The lowest [3,1]S level of four electrons on a many-valley donor of charge 27, by a homotopy in the repulsion

In an isotropic effective-mass model, four electrons with spin and valley labels are bound to a fixed charge Z = 27. In the continuum and in effective hartree, H = Σᵢ(pᵢ²/2 − 27/rᵢ) + Σᵢ<ⱼ 1/rᵢⱼ. The sector [3,1]S has an orbital function of Young symmetry [3,1] (three electrons can share an orbital, but not four), L = 0 and even parity, with multiplets at E₁ ≤ E₂ ≤ …. Enclose E₁, starting from the fact that E₃ and the levels below it are at least what they would be without repulsion.

Bounds on energies are rounded outwards (lower ones down, upper ones up). Gaps and distances come from the printed numbers.

In lengths 1/Z, H/Z² = H₀ + λV, where H₀ is hydrogenic, V is the repulsion and λ = 1/Z. As V ≥ 0, each level eₖ(λ) rises with λ, so a lower bound proved at one λ holds at all larger ones. Near λ = 0:
k | configuration | eₖ(0) | slope
1 | 1s³2s | −13/8 ≥ −1.62500 | 2.4827
2 | 1s³3s | −14/9 ≥ −1.55556 | 2.1677
3 | 1s³4s | −49/32 ≥ −1.53125 | 2.0456

Temple's inequality needs a lower bound on e₂ above the trial energy. To first order, e₁ passes e₂(0) at Z = 2.4827/0.06944 = 35.8. So we start higher, from ρ = e₃(0), and raise λ, if there's room, until the level beneath has nearly reached ρ. The Lehmann–Goerisch method, in ball arithmetic, then bounds all levels under ρ from below, and the best bound so far on the top one is the next ρ. The trial functions are sums of Gaussians exp(−Σ aᵢⱼ rᵢ·rⱼ), projected on [3,1]S.

1. λ = 0.0109, with ρ = −1.53125 ≤ e₃. First order would put e₂ at −1.5319. With 280 Gaussians (230 s) the Ritz values are −1.59810 and −1.53206, and the lower bounds −1.59812 and −1.53272. The top Ritz value is 0.00081 below ρ, and the new bound on e₂ is 0.00066 below that.

So E₂ ≥ −1.53272Z² for every Z ≤ 91.7. The chain has kept 94% of the distance from e₂(0) to e₃(0). With this ρ, one vector of 240 Gaussians, reoptimized for each Z, gives the following, where gaps are relative to the upper bound's rise above e₁(0).
Z | e₁ ≤ | distance below ρ | e₁ ≥ | gap
26 | −1.531603 | −0.001117 | no bound | –
27 | −1.534987 | 0.002267 | −1.535224 | 0.26%
28 | −1.538135 | 0.005415 | −1.538234 | 0.11%
30 | −1.543814 | 0.011094 | −1.543861 | 0.058%

For Z = 27, multiplying by 729 gives −1119.179 ≤ E₁ ≤ −1119.005 and E₂ − E₁ ≥ 1.6. The bare e₂(0) would have been 0.021 too low. No such chain can start above H₀'s continuum, which is no higher than −3/2 in this sector. To first order e₁ gets there at Z = 20.